Eleven strictly correlated electrons in a dome-shaped cloud with a Gaussian core

In continuous three-dimensional space, eleven electrons have a density ρ that is the sum of a part ∝ exp(−r²), holding 1, and a part ∝ √(1 − r²/100) for r < 10, holding 10. Pairs at distance d repel with w = 1/d. V is the least mean repulsion of any plan, a joint distribution of the 11 positions with density ρ.

Bounds on V are rounded outwards (lower ones down, upper ones up), and percentages come from the printed numbers unless stated otherwise.

A first bound uses only ∫r²ρ = 1·1.5 + 10·50 = 501.5. As Σ_{i<j} d² = 11Σ|r_i|² − |Σr_i|², the mean d² of the 55 pairs is at most (1/5)·501.5 = 100.3, and since w is falling and convex in d², V is at least 55 times w at that d²: V ≥ 5.49.

Upper bounds. The mean number N(r) within r is 1, 2, … at r = 1.78, 3.96, 5.04, 5.83, 6.49, 7.07, 7.61, 8.12, 8.64, 9.18. Cut ρ into 2200 thin shells of equal weight, deal them into 200 equally likely configurations, optimize each one's angles and rotate it at random. Placing electrons at N(r) = t, 1 + t, 2 + t, … for 0 < t < 1 gives V ≤ 6.3613, the zigzag t, 2 − t, 2 + t, 4 − t, 4 + t, … gives 6.3340, and annealing the deal gives 6.3325 (7 s).

Lower bounds. Suppose w ≥ g = u(r) + u(r′) + Σ_{l≤L} K_l(r, r′) P_l(cos θ) at all radii and mutual angles θ, where each kernel K_l is positive semidefinite. Summed over all pairs and self-pairs, its term is a sum of squared multipole moments, which average at least those of ρ (zero for l > 0). So V ≥ 10∫ρu + ½∬ρρK₀ − ½Σ∫ρK_l(r, r). A semidefinite program finds g in 20 radial splines, and interval arithmetic checks it everywhere, lowering it slightly where needed. Gaps to the best plan are relative to its repulsion:
L | unknowns | V ≥ | gap | time | g at r = r′ = 6.8
0 | 210 | 4.8324 | 24% | 5 s | 0.0735
1 | 420 | 6.0624 | 4.3% | 5 s | 0.1034 + 0.0430 cos θ
2 | 630 | 6.2694 | 1.0% | 10 s | 0.1128 + 0.0580 cos θ + 0.0187 P₂
3 | 840 | 6.3277 | 0.076% | 11 s | 0.1188 + 0.0689 cos θ + 0.0315 P₂ + 0.0096 P₃
4 | 1050 | no gain | 0.076% | 10 s | 0.1188 + 0.0690 cos θ + 0.0316 P₂ + 0.0097 P₃ + 0.0002 P₄

So 6.3277 ≤ V ≤ 6.3325. What follows is uncertified. In the best plan, multipole fluctuations account for 3% of the unrounded gap (l = 1), 7% (l = 2), 8% (l = 3) and 3% (l = 4). The rest is any other l, w − g on the plan's pairs, and discretization.

The bound's derivative approximates the Kantorovich potential v = δV/δρ; a trap −v would balance the repulsion. The last three columns are averages over the best plan, for an electron at r and for the count within r:
r | N(r) | ρ | v − v(9.7) | r² × outward force | distance to nearest neighbour | count's variance
0.7 | 0.20 | 0.11 | 0.876 | 0.02 | 4.4 | 0.16
1.2 | 0.62 | 0.047 | 0.844 | 0.10 | 4.0 | 0.24
3.5 | 1.70 | 0.0038 | 0.608 | 1.42 | 4.2 | 0.21
4.8 | 2.74 | 0.0036 | 0.460 | 2.57 | 5.0 | 0.62
5.7 | 3.82 | 0.0033 | 0.361 | 3.40 | 6.0 | 0.15
6.5 | 5.02 | 0.0031 | 0.279 | 4.23 | 6.1 | 0.31
7.1 | 6.05 | 0.0029 | 0.221 | 4.81 | 6.3 | 0.98
7.7 | 7.18 | 0.0026 | 0.165 | 5.36 | 6.7 | 0.38
8.2 | 8.15 | 0.0023 | 0.121 | 5.83 | 7.2 | 0.74
8.8 | 9.31 | 0.0019 | 0.0710 | 6.28 | 7.7 | 0.38
9.4 | 10.35 | 0.0014 | 0.0231 | 6.71 | 7.8 | 0.23
9.7 | 10.76 | 0.00099 | 0 | 6.92 | 8.1 | 0.18

How closely the rounded series for g follow w at r = r′ = 6.8:
θ | w | L = 1 | L = 2 | L = 4
15° | 0.5633 | 0.1449 | 0.1856 | 0.2218
30° | 0.2841 | 0.1406 | 0.1747 | 0.2015
45° | 0.1921 | 0.1338 | 0.1585 | 0.1737
60° | 0.1471 | 0.1249 | 0.1395 | 0.1450
75° | 0.1208 | 0.1145 | 0.1203 | 0.1207
90° | 0.1040 | 0.1034 | 0.1035 | 0.1031
105° | 0.0927 | 0.0923 | 0.0903 | 0.0917
120° | 0.0849 | 0.0819 | 0.0815 | 0.0845
150° | 0.0761 | 0.0662 | 0.0743 | 0.0756
180° | 0.0735 | 0.0604 | 0.0735 | 0.0719

Each program's dual is a relaxed pair distribution. In any plan 11 + 2⟨Σ_{i<j} P_l(cos θ)⟩ is a mean square, but these distributions need to keep it nonnegative only for l ≤ L:
l | L = 1 | L = 2 | L = 4 | plan
1 | 0.5 | 0.2 | 0.1 | 0.1
2 | −40 | 2.2 | 1.9 | 1.8
3 | 24 | −29 | 1.1 | 0.6
4 | 45 | 51 | 2.2 | 1.6
5 | −4 | 0.5 | 34 | 29
6 | −12 | 26 | 10 | 11

Some of the plan's configurations, as radii and angles from the outermost, with their repulsion before rounding:
9.8 at 0°, 9.0 at 91°, 8.9 at 89°, 8.2 at 83°, 6.7 at 133°, 6.6 at 135°, 6.3 at 139°, 4.7 at 62°, 4.3 at 58°, 4.1 at 57°, 0.54 at 176°: repulsion 6.32
9.6 at 0°, 8.9 at 94°, 8.6 at 85°, 8.2 at 81°, 6.8 at 140°, 6.8 at 136°, 6.5 at 131°, 5.0 at 64°, 4.3 at 61°, 3.4 at 53°, 0.83 at 160°: repulsion 6.33
9.4 at 0°, 9.2 at 92°, 8.2 at 78°, 7.9 at 87°, 7.3 at 142°, 7.2 at 127°, 6.1 at 137°, 5.7 at 67°, 3.7 at 55°, 3.3 at 58°, 1.1 at 149°: repulsion 6.33
9.4 at 0°, 8.7 at 104°, 8.0 at 77°, 8.0 at 77°, 7.2 at 137°, 7.2 at 137°, 6.1 at 127°, 5.3 at 65°, 5.3 at 65°, 2.6 at 44°, 1.3 at 148°: repulsion 6.34
9.2 at 0°, 8.6 at 108°, 7.7 at 74°, 7.7 at 74°, 7.4 at 135°, 7.4 at 135°, 5.9 at 126°, 5.6 at 66°, 5.6 at 66°, 2.0 at 38°, 1.6 at 146°: repulsion 6.35